Bottom of the lowest band, from local energies, in a tetragonal lattice with space group P4₂mc

A particle in the infinite continuum has H = −∇² + V, where

V = −1.5 C₁ − 1.5 C₂ + 1.5 C₃
C₁ = cos x + cos y
C₂ = cos x cos z − cos y cos z
C₃ = sin 2z

The coordinates are the phases bᵢ·r of the cell's reciprocal basis, so ∇² = ∂x² + ∂y² + 0.75∂z², with energies in units of ħ²b₁²/2m. Reciprocal vectors G = (h, j, l) have integer entries, and |G|² = h² + j² + 0.75l². Bound the least energy E₀, which is measured from V's mean.

Bounds are rounded outwards (lower ones down, upper ones up). Percentages come from the printed numbers.

Term by term V ≥ −(1.5×2 + 1.5×2 + 1.5×1) = −7.5, and subdividing the cell proves V ≥ v = −4.51. To improve on E₀ ≥ −4.51, write H = (∇ + ∇S)†·(∇ + ∇S) + ε, with S real and periodic. Here ε = V + ∇²S − |∇S|² is the local energy of exp(−S). The first term is nonnegative and annihilates exp(−S), so min ε ≤ E₀ ≤ max ε (Barta).

Build S from C₁, C₂ and C₃. Each symmetrized wave C below has −∇²C = tC, so its coefficient in ∇Cᵢ·∇Cⱼ is that in CᵢCⱼ times (tᵢ + tⱼ − t)/2.

wave | t | size at most
C₁ | 1 | 2
C₂ | 1.75 | 2
C₃ | 3 | 1
C₄ = cos x sin z − cos y sin z | 1.75 | 2
C₅ = cos x cos y | 2 | 1
C₆ = cos 2z | 3 | 1
C₇ = cos 2x + cos 2y | 4 | 2
C₈ = cos x sin 2z + cos y sin 2z | 4 | 2
C₉ = cos 2x cos z − cos 2y cos z | 4.75 | 2
C₁₀ = cos x cos y cos 2z | 5 | 1
C₁₁ = cos 2x cos 2z + cos 2y cos 2z | 7 | 2
C₁₂ = cos x sin 3z − cos y sin 3z | 7.75 | 2
C₁₃ = cos 4z | 12 | 1

C₁² = 1 + 2 C₅ + (1/2) C₇, so |∇C₁|² = 1 − (1/2) C₇
C₁C₂ = (1/2) C₉, so ∇C₁·∇C₂ = −(1/2) C₉
C₁C₃ = C₈, so ∇C₁·∇C₃ = 0
C₂² = 1/2 − C₅ + (1/2) C₆ + (1/4) C₇ − C₁₀ + (1/4) C₁₁, so |∇C₂|² = 7/8 − (3/4) C₅ + (1/8) C₆ − (1/16) C₇ + (3/4) C₁₀ − (7/16) C₁₁
C₂C₃ = (1/2) C₄ + (1/2) C₁₂, so ∇C₂·∇C₃ = (3/4) C₄ − (3/4) C₁₂
C₃² = 1/2 − (1/2) C₁₃, so |∇C₃|² = 3/2 + (3/2) C₁₃

For S = s₁C₁ + s₂C₂ + s₃C₃, ε has mean −s₁² − 0.875 s₂² − 1.5 s₃², and its terms include C₁ times −1.5 − s₁, C₂ times −1.5 − 1.75 s₂ and C₃ times 1.5 − 3 s₃.

The coefficients −1.5, −6/7 and 0.5 would make ∇²S cancel V. Tuned for a term-by-term estimate, S = −0.5 C₁ + 0.5 C₃ gives
ε = −0.625 − C₁ − 1.5 C₂ + 0.125 C₇ − 0.375 C₁₃.
The waves add up to at most 5.625 in size, so E₀ ≥ −6.25, which is no better than v.

Tuned for the true minimum, S = −0.69 C₁ − 0.34 C₂ + 0.34 C₃ gives
ε = −0.75065 − 0.81 C₁ − 0.905 C₂ + 0.48 C₃ + 0.1734 C₄ + 0.0867 C₅ − 0.01445 C₆ + 0.245275 C₇ + 0.2346 C₉ − 0.0867 C₁₀ + 0.050575 C₁₁ − 0.1734 C₁₂ − 0.1734 C₁₃.
Subdivision proves −2.30 ≤ ε ≤ 2.2 everywhere.

Since min ε is concave in S, it can be maximized numerically, and then proved by subdivision. The listed waves join S in order of their terms' sizes in the last ε above. The shortfall is measured from the upper end of −1.8976 ≤ E₀ ≤ −1.8975, which Ritz's method and a Schur complement give in 641 fully symmetric functions (the ground state is positive, so it has that symmetry).

waves in S | rounded coefficients of C₁, C₂, C₃ | E₀ ≥ | relative shortfall | time
C₁, C₂ and C₃ | −0.69, −0.34, 0.34 | −2.30 | 21% | 0.1 s
+ C₇, C₉ | −0.69, −0.34, 0.32 | −2.29 | 21% | 0.1 s
+ C₄, C₁₂, C₁₃ | −0.81, −0.48, 0.43 | −2.05 | 8.0% | 1.6 s
+ C₅, C₆, C₈, C₁₀, C₁₁ | −0.84, −0.49, 0.43 | −2.01 | 5.9% | 0.8 s
+ 13 more from the previous row's ε | −0.90, −0.51, 0.43 | −1.969 | 3.8% | 1.2 s

Second-order perturbation theory gives −1.5²×1/1 − 1.5²×(1/2)/1.75 − 1.5²×(1/2)/3 ≈ −3.268, which is provably too low, by about 72% of |E₀|.

Scale V by λ, and compare the first row's bound and relative shortfall with those of the Schur complement on the 7 functions of least t, which lowers λV among the rest to a floor proved afresh for each λ. Barta's bounds use the unrounded coefficients.

λ | E₀ at most | floor of λV | rounded coefficients in S | Barta | Schur
0.25 | −0.1876 | −1.13 | −0.27, −0.16, 0.12 | −0.296 (58%) | −0.1897 (1.1%)
1 | −1.8975 | −4.51 | −0.69, −0.34, 0.34 | −2.30 (21%) | −2.45 (29%)
4 | −12.14 | −18.1 | −1.4, −0.86, 0.77 | −12.92 (6.4%) | −18.4 (52%)
16 | −59.9 | −72.1 | −2.9, −1.8, 1.7 | −61.0 (1.8%) | −84.5 (41%)

Barta's bound is the higher only at λ = 1, 4 and 16.